N-representability conditions beyond T1 and T2: 6 electrons in 6 orbitals of the molecule C=C=C=C=O with its C1–C2 bond stretched to 2.20 Å

The molecule C₄H₂O (SMILES C=C=C=C=O, with its heavy atoms numbered from the left), with its C1–C2 bond stretched from 1.30 to 2.20 Å. It lies in the yz plane. Bond lengths in Å: C2–C3, C3–C4 1.27. We keep 6 electrons in 6 localized RHF/6-31G* orbitals, and freeze the other 28. Filled in the mean field: 1 = σ(C1–C2), 2 = πy(C2–C3–C4), 3 = px(C1). Empty: 4 = πx*(C2–C3), 5 = πy*(C2–C3), 6 = σ*(C1–C2).

H = Σ h_pq E_pq + ½ Σ (pq|rs)(E_pq E_rs − δ_qr E_ps), where E_pq = a_p†a_q + b_p†b_q, and a and b annihilate up and down electrons. Our bounds are for this finite model, defined by these rounded integrals, with h_pq = h_qp, (pq|rs) = (qp|rs) = (rs|pq) and all others zero. All energies are in millihartree.
h11 = −2406, h22 = −1900, h33 = −1703, h44 = −1897, h55 = −1864, h66 = −1855, h16 = 75, h25 = −218, h34 = −86
(11|11) = 605, (11|22) = 309, (11|33) = 312, (11|44) = 465, (11|55) = 468, (11|66) = 417, (22|22) = 452, (22|33) = 173, (22|44) = 378, (22|55) = 424, (22|66) = 203, (33|33) = 481, (33|44) = 252, (33|55) = 221, (33|66) = 480, (44|44) = 498, (44|55) = 468, (44|66) = 309, (55|55) = 527, (55|66) = 285, (66|66) = 612
(12|12) = 14, (13|13) = 14, (14|14) = 58, (15|15) = 61, (16|16) = 85, (23|23) = 1, (24|24) = 9, (25|25) = 106, (26|26) = 2, (34|34) = 41, (35|35) = 1, (36|36) = 28, (45|45) = 21, (46|46) = 14, (56|56) = 11
(11|16) = −92, (11|25) = 111, (11|34) = 43, (22|16) = −56, (22|25) = −45, (22|34) = 50, (33|16) = 67, (33|25) = 34, (33|34) = −76, (44|16) = −88, (44|25) = 54, (44|34) = 60, (55|16) = −99, (55|25) = 60, (55|34) = 61, (66|16) = 74, (66|25) = 57, (66|34) = −60
(12|15) = 27, (12|26) = −5, (12|56) = −11, (13|14) = 20, (13|36) = 11, (13|46) = −11, (14|36) = −4, (14|46) = −24, (15|26) = −10, (15|56) = −25, (16|25) = −30, (16|34) = −45, (23|24) = 2, (23|35) = 1, (23|45) = 2, (24|35) = 2, (24|45) = 6, (25|34) = 7, (26|56) = 4, (35|45) = 5, (36|46) = −7

We want a narrow window on the energy E of the lowest singlet. What should we reach for if even the three-index conditions T1 and T2 aren't enough? The variational 2-RDM (two-electron reduced density matrix) lower bound, or bootstrap, is a semidefinite program. Its unknowns are the one- and two-body moments (expectation values), and it minimizes ⟨H⟩ under conditions that the true state meets. The moments that it finds, the minimizer, need not be those of any state. They can be taken real, and averaged over spin rotations and the changes of orbitals' signs that leave H unchanged. We start with the sum rules ⟨N⟩ = 6, ⟨E_pq N⟩ = 6⟨E_pq⟩ and ⟨S²⟩ = 0, and with ⟨O†O⟩ ≥ 0 for every O that removes two electrons (the P condition), adds two (Q) or moves one (G). Once we have added the three-index conditions, we set a target for the gap. At each step we try several further conditions, and keep the cheapest that meets the target, or else the cheapest that gains at least half as much as the best.

For orbital 1, say, n1 = E11, m1 = 2 − n1, S1 is its spin, and z1, s1 and d1 project on zero, single and double occupation. A configuration lists the number of electrons in each orbital. The upper bound comes from a trial state, here the lowest singlet eigenvector, at −7418.823. Its main configurations, with their weights rounded down, are 222000 83.8%, 121101 5.7%, 221100 4.2%, 202020 1.3%, 122001 1.0%, 220002 0.84%. Numbers are computed in floating point unless they are called proved. Proved bounds are rounded outwards. Unproved energies and gains can be off by 1 in their last digit, as we round them so that they add up. Working uses the printed numbers, an expectation value given without working uses the unrounded moments, and a 0 may be a small number rounded.

P, Q and G give −7435.964, which leaves a gap of 17.141. We show a few of the moments, rounded, in units of 10⁻³. We mostly pick ones that differ a lot from the trial state's, or that a test below depends on.
moment | meaning | trial state | minimizer
z1 | σ(C1–C2) empty | 11 | 28
m1m2 | holes in σ(C1–C2) times holes in πy(C2–C3–C4) | 11 | 88
m1n5 | holes in σ(C1–C2) times electrons in πy*(C2–C3) | 21 | 94
m2n4 | holes in πy(C2–C3–C4) times electrons in πx*(C2–C3) | 8 | 65
m2n5 | holes in πy(C2–C3–C4) times electrons in πy*(C2–C3) | 74 | 115
S1·S4 | spin correlation of σ(C1–C2) and πx*(C2–C3) | 13 | 19
E51² | a pair from σ(C1–C2) to πy*(C2–C3) | −91 | −179
Against the trial state, the minimizer changes the terms of H that move no electrons by +9.68. Among the others, it saves most on moving a pair from σ(C1–C2) to πy*(C2–C3) (−5.37), then a pair from σ(C1–C2) to πx*(C2–C3) (−4.79), then two electrons from σ(C1–C2) and px(C1) to πx*(C2–C3) and σ*(C1–C2) (−4.71).
With K = n4 + n5 + n6 electrons excited, ⟨K(K − 1)⟩/⟨K⟩ would be 1 for double excitations alone. It is 0.93 in the trial state and 1.69 in the minimizer, whose excitations come in larger bunches.

Erdahl's T1 condition is ⟨O†O + OO†⟩ ≥ 0 for any sum O of products of three annihilators. The three-body terms cancel. T2 is like T1, but for products of a creator followed by two annihilators. The negative eigenvalues of the whole T1 matrix, over spin orbitals, add up to −618 in those units, with most weight on products of the orbitals 156 (12%), 234 (11%), 145 (10%) and 245 (8%). Those of T2 add up to −2723, led by 3†15 (4%), 2†16 (4%), 1†23 (4%) and 4†36 (3%).

To find the numbered tests, we scan thousands of simple inequalities at the minimizer, and pick a few that it breaks, favouring short ones with a large estimated gain.

(1) W = 3 S1·S6 − 5 S1·S4 vanishes unless σ(C1–C2) has an unpaired electron. If only orbital 6 has one too, W ≥ −9/4, and if only 4 has, W ≥ −5/4. If both have, W is −½ in the quartet and −3 or 4 in the doublets. So W ≥ −3 s1.
⟨3 s1 + 3 S1·S6 − 5 S1·S4⟩ = 3(59) + 3(−50) − 5(19) = −68, which is impossible. The trial state gives 19.5.

(2) An odd number of electrons in πy(C2–C3–C4), πx*(C2–C3) and πy*(C2–C3) leaves a net spin. With Y = m2 − n4 − n5 + 1 and T = S2 − S4 + S5, Y + 2Tz is odd, so its square is at least 1, and averaging over rotations gives 3Y² + 4T² ≥ 3.
⟨Y²⟩ = ⟨1 + 3 m2 − n4 − n5 + 2 z2 + 2 d4 + 2 d5 − 2 m2n4 − 2 m2n5 + 2 n4n5⟩ = 1000 + 3(61) − 152 − 72 + 2(24) + 2(20) + 2(32) − 2(65) − 2(115) + 2(46) = 843
⟨T²⟩ = ⟨¾ s2 + ¾ s4 + ¾ s5 − 2 S2·S4 + 2 S2·S5 − 2 S4·S5⟩ = ¾(13) + ¾(111) + ¾(9) − 2(7) + 2(−4) − 2(10) ≈ 58
⟨3Y² + 4T² − 3⟩ = 3(843) + 4(58) − 3000 = −239, which is impossible. The trial state gives 26.2.

T2′ extends T2 by letting each of its two squares add its own single annihilators, on any of the same orbitals, to O.
Adding all of T1, which costs 2695, leaves 4.154. Adding all of T2′ as well, which costs 30201, leaves 0.808.

Step 1. Together they give −7419.631, which leaves a gap of 0.808. We set a target of 0.05. The unit is now 10⁻⁴.
moment | meaning | trial state | minimizer
m3 | holes in px(C1) | 1367 | 1421
S1·S3 | spin correlation of σ(C1–C2) and px(C1) | −203 | −226
S4·S6 | spin correlation of πx*(C2–C3) and σ*(C1–C2) | −204 | −223
E43 | an electron from px(C1) to πx*(C2–C3) | 2790 | 2803
E61 | an electron from σ(C1–C2) to σ*(C1–C2) | 1924 | 1952
Against the trial state, the minimizer changes the terms of H that move no electrons by +2.22. Among the others, it saves most on moving an electron from σ(C1–C2) to σ*(C1–C2) (−0.76), then an electron from px(C1) to πx*(C2–C3) (−0.62), then two electrons from σ(C1–C2) and πy(C2–C3–C4) to πy*(C2–C3) and σ*(C1–C2) (−0.45).

We can ask that a few orbitals have a positive reduced density matrix, with only the electron numbers and spins that the other orbitals can complete. Its higher moments are new unknowns, shared with any other condition on those orbitals. Three-positivity is ⟨O†O⟩ ≥ 0 for every O with terms of degree one and three, with the three-body moments as new unknowns.
A condition's cost is its number of Lagrange multipliers: one for an equation or inequality, and r(r + 1)/2 for each spin block with r rows, which makes 2034 for P, Q and G. Its least eigenvalue is that of its matrix at the current minimizer, in the moments' units, with a row for each distinct product of operators. Its gain is the rise in the bound when we add it and solve again. A density matrix has a row for each allowed state. Higher moments are chosen to make the least eigenvalue as large as possible, even where kept conditions share them.
To search for good orbitals for a type and size of condition, we find its least eigenvalue on up to 20 sets, and try those where it is lowest.
condition | cost | least eigenvalue | gain
density matrix of {2,3,5} | 105 | −0.10 | 0.009
density matrix of {1,2,5,6} | 860 | −0.14 | 0.186
density matrix of {1,3,4,6} | 860 | −0.29 | 0.349
density matrix of {2,3,4,5} | 860 | −0.18 | 0.141
density matrices of all triples | 2100 | −0.16 | 0.045
three-positivity on {1,3,4,6} | 5732 | −7.2 | 0.219
three-positivity on {1,2,3,4,6} | 21330 | −7.5 | 0.285
three-positivity on {1,3,4,5,6} | 21330 | −7.7 | 0.296
We keep the density matrix of {1,3,4,6}, and the gap falls to 0.459.

Step 2.
moment | meaning | trial state | minimizer
m2m3 | holes in πy(C2–C3–C4) times holes in px(C1) | 75 | 41
m3n5 | holes in px(C1) times electrons in πy*(C2–C3) | 78 | 39
S5·S6 | spin correlation of πy*(C2–C3) and σ*(C1–C2) | −37 | −45
E52 | an electron from πy(C2–C3–C4) to πy*(C2–C3) | 742 | 745
E61E52 | electrons from σ(C1–C2) to σ*(C1–C2) and from πy(C2–C3–C4) to πy*(C2–C3) | 1090 | 1156

The Brillouin conditions are ⟨[H, E_pq]⟩ = 0, which holds in any eigenstate.
condition | cost | least eigenvalue | gain
Brillouin conditions | 15 | – | 0.000
density matrix of {2,3,5} | 105 | −0.06 | 0.002
density matrix of {1,2,5,6} | 860 | −0.10 | 0.114
density matrix of {1,4,5,6} | 860 | −0.11 | 0.060
density matrix of {2,3,4,5} | 860 | −0.11 | 0.057
three-positivity on {1,2,5,6} | 5732 | −2.8 | 0.061
three-positivity on {1,2,3,5,6} | 21330 | −3.5 | 0.112
three-positivity on {1,2,4,5,6} | 21330 | −3.5 | 0.127
three-positivity on {1,3,4,5,6} | 21330 | −1.0 | 0.041
We keep the density matrix of {1,2,5,6}, and the gap falls to 0.345.

Step 3.
moment | meaning | trial state | minimizer
m2m3 | holes in πy(C2–C3–C4) times holes in px(C1) | 75 | 51
m3n5 | holes in px(C1) times electrons in πy*(C2–C3) | 78 | 50
n4n5 | electrons in πx*(C2–C3) times electrons in πy*(C2–C3) | 74 | 51
E52 | an electron from πy(C2–C3–C4) to πy*(C2–C3) | 742 | 745
E61E52 | electrons from σ(C1–C2) to σ*(C1–C2) and from πy(C2–C3–C4) to πy*(C2–C3) | 1090 | 1138

condition | cost | least eigenvalue | gain
density matrix of {2,4,5} | 105 | −0.05 | 0.014
density matrix of {1,2,3,5} | 860 | −0.03 | 0.011
density matrix of {1,2,4,5} | 860 | −0.04 | 0.025
density matrix of {2,3,4,5} | 860 | −0.11 | 0.033
three-positivity on {2,3,4,5} | 5732 | −0.95 | 0.012
three-positivity on {1,2,3,4,5} | 21330 | −1.3 | 0.021
three-positivity on {1,2,4,5,6} | 21330 | −0.95 | 0.053
three-positivity on {2,3,4,5,6} | 21330 | −1.2 | 0.022
We keep the density matrix of {2,3,4,5}, and the gap falls to 0.312.

Step 4.
moment | meaning | trial state | minimizer
m3 | holes in px(C1) | 1367 | 1381
n4 | electrons in πx*(C2–C3) | 1243 | 1256
S3·S4 | spin correlation of px(C1) and πx*(C2–C3) | −712 | −721
E43 | an electron from px(C1) to πx*(C2–C3) | 2790 | 2798
E61E52 | electrons from σ(C1–C2) to σ*(C1–C2) and from πy(C2–C3–C4) to πy*(C2–C3) | 1090 | 1136
Against the trial state, the minimizer changes the terms of H that move no electrons by +0.63. Among the others, it saves most on moving two electrons from σ(C1–C2) and πy(C2–C3–C4) to πy*(C2–C3) and σ*(C1–C2) (−0.25), then an electron from px(C1) to πx*(C2–C3) (−0.23), then an electron from πy(C2–C3–C4) to πy*(C2–C3) (−0.16).

condition | cost | least eigenvalue | gain
density matrix of {1,4,5} | 105 | 0.81 | 0.000
density matrix of {1,2,4,5} | 860 | 0 | 0.013
density matrix of {2,3,5,6} | 860 | 0.01 | 0.011
density matrix of {2,4,5,6} | 860 | 0 | 0.015
three-positivity on {2,4,5,6} | 5732 | 0.05 | 0.001
three-positivity on {1,2,4,5,6} | 21330 | −0.14 | 0.039
three-positivity on {1,3,4,5,6} | 21330 | −0.15 | 0.038
We keep three-positivity on {1,2,4,5,6}, and the gap falls to 0.273.

We stop here, at our limit of four steps.

These four additions cost 23910, and fall short of the target. Leaving out each addition in turn would lose 0.237, 0.033, 0.019 and 0.039. With our additions but without T2′, the gap would be 0.899.

For the conditions that we kept, the Lagrange multipliers write H as a constant plus terms with nonnegative expectation values (a sum-of-squares certificate, too long to print). Rounding them and the trial state, checking in exact arithmetic and rounding the result outwards proves −7419.096 ≤ E ≤ −7418.822.
Evaluating the certificate in the trial state shows where the remaining gap is, rounded so as to add up: 0.004 in P, 0.059 in G, 0.114 in all of T2′, 0.046 in the density matrix of {1,3,4,6}, 0.010 in the density matrix of {1,2,5,6}, 0.007 in the density matrix of {2,3,4,5} and 0.033 in three-positivity on {1,2,4,5,6}. The other conditions have under 0.001 each.